Rotational levels of ³⁹K¹²C up to J = 60

For the ⁴Σ⁻ state of ³⁹K¹²C, with electron spin ignored, let ρ = r/(2.567 Å) > 0 be the scaled bond length and z = 1 − 1/ρ. At rotational quantum number J, in cm⁻¹,

H_J = 0.2788(−d²/dρ² + J(J + 1)/ρ²) + V, V = 106500z² − 102000z³ − 154000z⁴ − 76000z⁵ + 2000000z⁶.

The constant B = 0.2788 belongs to the reduced mass 9.1745 u. V was fitted to B3LYP/def2-TZVPP energies from 2.21 to 3.19 Å (rms error 2 cm⁻¹ about its unrounded minimum) and made to keep a single well outside that range; the rounded numbers define H_J.

Bound the lowest eigenvalue E(J) for J ≤ 60, and the rotational constant B₀ = 0.2788⟨1/ρ²⟩ of the J = 0 state. All claims are about this model, not about experiment.

Bounds, including the coefficients of linear ones, the range of B₀'s percentage change and any figure marked "at least", are rounded outwards (lower ones down, upper ones up). Gaps and percentages come from the printed numbers.

By Sturm's theorem V ≥ 76370(z − 0.0004)² − 0.05 for all z < 1. The right side is Kratzer's potential, 76370/ρ² − 152678.9/ρ + 76308.87. Its 1/ρ² term joins the centrifugal one, leaving a Coulomb problem at any J. With g = 76370/0.2788 = 273923.960 and n = ½ + √(g + (J + ½)²),

E(J) ≥ 76370·0.9996²·(1 − g/n²) − 0.05.

At J = 0, n = 523.877693 and E ≥ 145.6; at J = 60, n = 527.362610 and E ≥ 1148.8. The curve 76000z², also under V and with its own g = 272596.844, gives a lower bound β on the next level when n is raised by 1.

Trial functions ρ^p exp(−bρ) have rational moments. For J = 0 take p = 615.7 and b = 614, so that (1231.4 − k)⟨zᵏ⁺¹⟩ = (3.4 − 2k)⟨zᵏ⟩ + k⟨zᵏ⁻¹⟩ and ⟨z⟩ = 0.00276, ⟨z²⟩ = 0.00081589, ⟨z³⟩ = 4.09×10⁻⁶, ⟨z⁴⟩ = 1.98×10⁻⁶, ⟨z⁵⟩ = 5.91×10⁻⁹ and ⟨z⁶⟩ = 8.06×10⁻⁹. The kinetic energy is 0.2788·614²/1230.4 = 85.425 and ⟨V⟩ = 86.892 − 0.418 − 0.306 − 0.0004 + 0.016. The sum ε, rounded up below, is an upper bound, and with the variance σ² Temple's lower bound is ε − σ²/(β − ε).

J | Kratzer's bound | p | b | ε | σ² | β | Temple's bound
0 | 145.6 | 615.7 | 614 | 171.61 | 33.8 | 434.8 | 171.48
15 | 212.2 | 616.1 | 614 | 238.16 | 33.5 | 501.1 | 238.03
30 | 403.0 | 613.2 | 610 | 429.03 | 35.1 | 691 | 428.88
45 | 716.3 | 613.1 | 608 | 742.83 | 34.8 | 1002.7 | 742.69
60 | 1148.8 | 609.6 | 602 | 1177.33 | 36.2 | 1433.1 | 1177.18

At J = 60 the gap between the bounds, relative to the rotational energy 1006, is 2.8% with Kratzer's curve (200 ms) and 0.015% with Temple's (60 ms, given β). Mixing in the powers ρ^(p−2) to ρ^(p+2) gives [1177.285395, 1177.285464], or 6.9×10⁻⁶% (4 ms, given β, p and b), and with ρ^(p−4) to ρ^(p+4) the gap is 9.9×10⁻⁸% (6 ms). Those nine functions give 171.576045 ≤ E(0) ≤ 171.576046, 238.126284 ≤ E(15) ≤ 238.126285, 428.987511 ≤ E(30) ≤ 428.987512, 742.793214 ≤ E(45) ≤ 742.793215 and 1177.285454 ≤ E(60) ≤ 1177.285455.

H_J is linear in λ = J(J + 1), so E is a minimum of linear functions and concave in λ. It lies above the chord from λ = 0 to 3660, and below the line given by the J = 0 trial function, whose ⟨1/ρ²⟩ is 1228²/(1231.4·1230.4). For all 61 values of J at once,

171.576 + 0.274783λ ≤ E(J) ≤ 171.61 + 0.277488λ.

At J = 30 (λ = 930) this reads 427.12419 ≤ E ≤ 429.67384. The chord loses 1.9 there, against 26 for Kratzer's curve.

B₀ is the slope at λ = 0, so it lies between the slopes of the chords on either side. The operator is just as well defined for the unphysical λ = ±¼. Thirteen functions give E ≥ 171.506678024 at λ = −¼, E ≤ 171.576045250 at 0 and E ≥ 171.645412382 at ¼, so 0.27746852 ≤ B₀ ≤ 0.27746891. Zero-point motion thus changes the rotational constant of ³⁹K¹²C by −0.4776% to −0.4774%. Dunham's first-order estimate, with ω = 2√(0.2788·106500) and a₁ = −102000/106500 − 2, is B + 3B²(1 + a₁)/ω = 0.27747532, too high by at least 6.4×10⁻⁶.

Concavity also makes the rigid rotor E(0) + B₀λ an upper bound. Its certified excess, beside the usual centrifugal estimate (0.2788²/106500)λ², is:

J | excess | estimate
15 | [0.042204, 0.042301] | 0.042040
30 | [0.63425, 0.63463] | 0.63125
45 | [3.14266, 3.14348] | 3.1274
60 | [9.8253, 9.8269] | 9.7768

At J = 60 the estimate is too low by at least 0.048.

Gaps and ratios use the printed bounds unless stated. Intermediate decimals and uncertified values are each rounded from full precision.